Weighted clusters for the spin-1 bilinear-biquadratic model on a 1/2-depleted body-centred cubic lattice, b = −1

Spins 1 sit on an infinite body-centred cubic lattice with 1/2 of its sites removed. Its 3D cell has four sites (A1 to A4), and A2(−1,0,0) is A2 shifted by (−1,0,0) cells. Each cell's eight bonds are equivalent, with J = 1: A1–A2, A1–A2(−1,0,0), A1–A4, A1–A4(−1,−1,−1), A2–A3, A2–A3(0,−1,0), A3–A4, A3–A4(0,0,−1).
H = Σ J [Sᵢ·Sⱼ + b (Sᵢ·Sⱼ)²] counts each bond once, with b = −1 and ħ = 1. Bound the ground-state energy per site, e.

Bounds are rounded outwards (lower ones down, upper ones up). Unless stated otherwise, gaps and percentages come from the printed numbers.

Let c be the mean of ⟨S·S⟩ over the bonds and q that of ⟨(S·S)²⟩ over the bonds. Then e = 2c − 2q. One bond has S·S = −2, −1, 1 at total spin 0, 1, 2, with levels −6, −2, 0. Term by term, e ≥ −2 × 6 = −12.0000.

Any state bounds e from above. These repeat a unit along the given cell vectors, perhaps with commuting or disjoint gates on top, so that interval arithmetic can evaluate them on the infinite lattice.
optimized unit | repeated by | e ≤
four unentangled spins | (1,0,0) (0,1,0) (0,0,1) | −6 + 10⁻⁶
one 8-site cluster | (1,1,0) (1,0,1) (0,1,1) | −6.4449
one 8-site cluster joined by two 3-site and one 2-site gate | (1,1,1) (1,0,−1) (0,1,0) | −6.6211

For Anderson's cluster bound, spread one cell's total couplings, 8 for c and −8 for q, over the matching terms in a cluster, to make an operator W. Averaged over its symmetry copies, ⟨W⟩ = 4e in the ground state, so e ≥ λ/4 for its lowest eigenvalue λ. The weights can be tuned, and other terms added with weights that cancel over equivalent places, since neither changes that average. These are six of 34 clusters tried with tuned weights, each the best trade-off of bound and simplicity in its size range, except II, picked as a weaker contrast:
I, A1 with three of its four neighbours: A1, A2(−1,0,0), A2, A4(−1,−1,−1)
II, a square: A1, A2, A3, A4
III, A1 with its four neighbours: A1, A2, A4, A2(−1,0,0), A4(−1,−1,−1)
IV, A1 with its four neighbours and two further sites: A1, A2, A4, A2(−1,0,0), A4(−1,−1,−1), A3, A3(−1,−1,0)
V, a square with four of its eight neighbours: A1, A2, A3, A4, A1(1,0,0), A3(0,−1,0), A3(0,0,1), A1(1,1,1)
VI, a square with six of its eight neighbours: A1, A2, A3, A4, A1(1,0,0), A3(0,−1,0), A2(−1,0,0), A2(0,1,0), A3(0,0,1), A1(1,1,1)

The table has certified lower bounds on e, with the number of free weights in brackets. The gap is from a row's best bound to the best trial state's energy, relative to 3.9544, that state's depth below the infinite-temperature energy −8/3.
cluster | sites | bonds | equal weights | tuned weights | added pair terms | added four-site terms | gap | seconds
I | 4 | 3 | −7.7218 | −7.7218 (4) | none free | none free | 28% | <0.1
II | 4 | 4 | −8.7016 | none free | none free | none free | 53% | <0.1
III | 5 | 4 | −7.2604 | none free | none free | none free | 16% | <0.1
IV | 7 | 8 | −7.7583 | −7.2370 (2) | −7.2136 (4) | none free | 15% | 0.6
V | 8 | 8 | −7.1931 | −7.1839 (2) | −7.0417 (6) | −7.0408 (9) | 11% | 1
VI | 10 | 10 | −7.4649 | −7.1469 (8) | −7.0348 (30) | not run | 10% | 46
On VI, tuned weights close 38% of the gap from −7.4649 and added pair terms 13%.

Number the sites of V from 1 to 8. Each row's terms share its weight evenly.
for | terms | equal weight | mean in a ground state of that W | tuned weight
c | 1–2, 1–4, 2–3, 3–4 | 4 | −1.134 | 4.5
c | 2–5, 2–6, 4–7, 4–8 | 4 | −1.233 | 3.5
q | 1–2, 1–4, 2–3, 3–4 | −4 | 2.340 | −4.2
q | 2–5, 2–6, 4–7, 4–8 | −4 | 2.486 | −3.8
Equal weights let q be 2.340 on 1–2 but 2.486 on the equivalent 2–5. Tuning gives these two terms the weights −1.1 and −0.95, and both means become 2.410 in a mixture of the tuned W's lowest states. For total Sᶻ = 2, 3, 4, 5, 6, W's lowest levels are −28.7355, −28.7355, −28.7355, −20.8449, −15.5240, and no other sector goes below the least of them. With these rounded weights, interval Cholesky factorization proves W ≥ −28.7355, so e ≥ −7.1839.

That optimum still tells apart operators that the lattice makes equivalent. Added terms equalize the sets (a) and (b) in turn.
set | added terms | mean just before its turn | weight
(a) | S·S on 1–3 | 0.946 | 2.09
(a) | S·S on 2–4 | 0.755 | −4.39
(a) | S·S on 5–6, 7–8 | 0.965 | 2.3
(b) | (S·S)² on 1–3 | 1.142 | 0.76
(b) | (S·S)² on 2–4 | 1.055 | −1.07
(b) | (S·S)² on 5–6, 7–8 | 1.142 | 0.31
The four earlier weights are now 2.91, 5.09, −4.41, −3.59. With this rounding, W ≥ −28.1737, so e ≥ −7.0435, a gain of 0.1404. With unrounded weights, the two steps bring 89% and 11% of the gain. The table's −7.0417 comes from a separate certificate, with the weights tuned to seven decimals.

The best lower bound is the table's entry for VI with added pair terms, whose certificate isn't printed. So −7.0348 ≤ e ≤ −6.6211, which is 0.6211 to 1.0348 below the unentangled state's −6. Diagonalizing 12 sites with periods (1,1,−1) (1,0,1) (0,1,1) gives an uncertified −7.0366, which the lower bound rules out for the infinite lattice.
uncertified mean | optimum of cluster VI | best trial state | difference × coefficient in e
c | −1.1670 | −1.0913 | 0.1514
q | 2.3504 | 2.2192 | 0.2624
The last column adds up to 0.4138, which differs from cluster VI's gap of 0.4137 owing to rounding.

Retuning cluster V, without added terms, at other values of b gives these bounds, beside its uncertified means:
b | e ≥ | c | q
−1.75 | −10.8249 | −1.14 | 2.44
−1.5 | −9.6064 | −1.15 | 2.43
−1.25 | −8.3922 | −1.17 | 2.42
−0.75 | −5.9835 | −1.20 | 2.39
−0.5 | −4.7942 | −1.21 | 2.36
0 | −2.4723 | −1.24 | 2.27
Used as a trial state at another b, the original ground state has energy e + (2q)(b + 1), which can't be below that row's bound. Since e ≤ −6.6211, b = 0 gives q ≥ (−2.4723 + 6.6211)/2 ≥ 2.074 and b = −1.75 gives q ≤ (−10.8249 + 6.6211)/(−1.5) ≤ 2.803.